The minimal polynomial of an Ising–XXZ model on an open chain of three sites

Each site has a spin ½ with Pauli matrices X, Y, Z, and a string is a product of these. Without writing a matrix, find the lowest eigenvalue E₀ of
  (a) H = Z₁Z₂ + Z₂Z₃ + X₁X₂ + Y₁Y₂
  (b) H = −2Z₁Z₂ − 2Z₂Z₃ + X₂X₃ + Y₂Y₃
  (c) H = 4Z₁Z₂ + 4Z₂Z₃ + X₁X₂ + Y₁Y₂

(a) In H², only commuting pairs leave cross terms:
  2(Z₁Z₂)(Z₂Z₃) = 2Z₁Z₃
  2(Z₁Z₂)(X₁X₂) = −2Y₁Y₂
  2(Z₁Z₂)(Y₁Y₂) = −2X₁X₂
  2(X₁X₂)(Y₁Y₂) = −2Z₁Z₂
Multiplying on,
  H² = 4 + 2Z₁Z₃ − 2Y₁Y₂ − 2X₁X₂ − 2Z₁Z₂
  H³ = −6 + 10Z₁Z₂ + 6Z₂Z₃ + 8X₁X₂ + 8Y₁Y₂ − 2Z₁Z₃
  H⁴ = 32 + 16Z₁Z₃ − 24Y₁Y₂ − 24X₁X₂ − 24Z₁Z₂ − 8Z₂Z₃

Try H⁴ = a + bH + cH² + dH³. Four of the coefficients require
  Z₂Z₃: b + 6d = −8
  Z₁Z₃: 2c − 2d = 16
  constant: a + 4c − 6d = 32
  Z₁Z₂: b − 2c + 10d = −24
The only solution is a = 0, b = −8, c = 8, d = 0, and it fits every string. No lower degree works, so the eigenvalues are exactly the roots of x⁴ − 8x² + 8x = x(x − 2)(x² + 2x − 4). The lowest root is −1 − √5 ≈ −3.2361.

Dividing out that root leaves q(x) = x³ + (−1 − √5)x² + (−2 + 2√5)x, with q(E₀) = −40 − 16√5, and the projector on the lowest level is
  q(H)/q(E₀) = (1/4)[1 − Z₁Z₂ − (√5/5)Z₂Z₃ − (2√5/5)X₁X₂ − (2√5/5)Y₁Y₂ + (√5/5)Z₁Z₃].
Its trace is 8·(1/4) = 2, the number of ground states, and each coefficient in the bracket is that string's mean over them. As a check, ⟨H⟩ = −1 − √5/5 − 2√5/5 − 2√5/5 = −1 − √5.

(b) The cross terms are
  2(−2Z₁Z₂)(−2Z₂Z₃) = 8Z₁Z₃
  2(−2Z₂Z₃)(X₂X₃) = 4Y₂Y₃
  2(−2Z₂Z₃)(Y₂Y₃) = 4X₂X₃
  2(X₂X₃)(Y₂Y₃) = −2Z₂Z₃
Multiplying on,
  H² = 10 + 8Z₁Z₃ + 4Y₂Y₃ + 4X₂X₃ − 2Z₂Z₃
  H³ = 12 − 36Z₁Z₂ − 44Z₂Z₃ + 20X₂X₃ + 20Y₂Y₃ + 4Z₁Z₃
  H⁴ = 200 + 160Z₁Z₃ + 96Y₂Y₃ + 96X₂X₃ − 72Z₂Z₃ − 32Z₁Z₂

Try H⁴ = a + bH + cH² + dH³. Four of the coefficients require
  Z₁Z₂: −2b − 36d = −32
  Z₁Z₃: 8c + 4d = 160
  constant: a + 10c + 12d = 200
  Z₂Z₃: −2b − 2c − 44d = −72
The only solution is a = 0, b = 16, c = 20, d = 0, which fits every string and gives x⁴ − 20x² − 16x = x(x + 4)(x² − 4x − 4). The factor x² − 4x − 4 first vanishes at 2 − 2√2 ≈ −0.83. The lowest root is −4.

Now q(x) = x³ − 4x² − 4x, with q(E₀) = −112, and
  q(H)/q(E₀) = (1/4)[1 + Z₁Z₂ + Z₂Z₃ + Z₁Z₃].
Its trace is 8·(1/4) = 2. As a check, ⟨H⟩ = −2 − 2 = −4.

(c) The cross terms are
  2(4Z₁Z₂)(4Z₂Z₃) = 32Z₁Z₃
  2(4Z₁Z₂)(X₁X₂) = −8Y₁Y₂
  2(4Z₁Z₂)(Y₁Y₂) = −8X₁X₂
  2(X₁X₂)(Y₁Y₂) = −2Z₁Z₂
Multiplying on,
  H² = 34 + 32Z₁Z₃ − 8Y₁Y₂ − 8X₁X₂ − 2Z₁Z₂
  H³ = −24 + 280Z₁Z₂ + 264Z₂Z₃ + 68X₁X₂ + 68Y₁Y₂ − 8Z₁Z₃
  H⁴ = 2312 + 2176Z₁Z₃ − 576Y₁Y₂ − 576X₁X₂ − 264Z₁Z₂ − 128Z₂Z₃

Try H⁴ = a + bH + cH² + dH³. Four of the coefficients require
  Z₂Z₃: 4b + 264d = −128
  Z₁Z₃: 32c − 8d = 2176
  constant: a + 34c − 24d = 2312
  Z₁Z₂: 4b − 2c + 280d = −264
The only solution is a = 0, b = −32, c = 68, d = 0, which fits every string and gives x⁴ − 68x² + 32x = x(x − 8)(x² + 8x − 4). The lowest root is −4 − 2√5 ≈ −8.4721.

Now q(x) = x³ + (−4 − 2√5)x² + (−32 + 16√5)x, with q(E₀) = −640 − 272√5, and
  q(H)/q(E₀) = (1/4)[1 − Z₁Z₂ − (2√5/5)Z₂Z₃ − (√5/5)X₁X₂ − (√5/5)Y₁Y₂ + (2√5/5)Z₁Z₃].
Its trace is 8·(1/4) = 2. As a check, ⟨H⟩ = 4·(−1) + 4·(−2√5/5) − √5/5 − √5/5 = −4 − 2√5.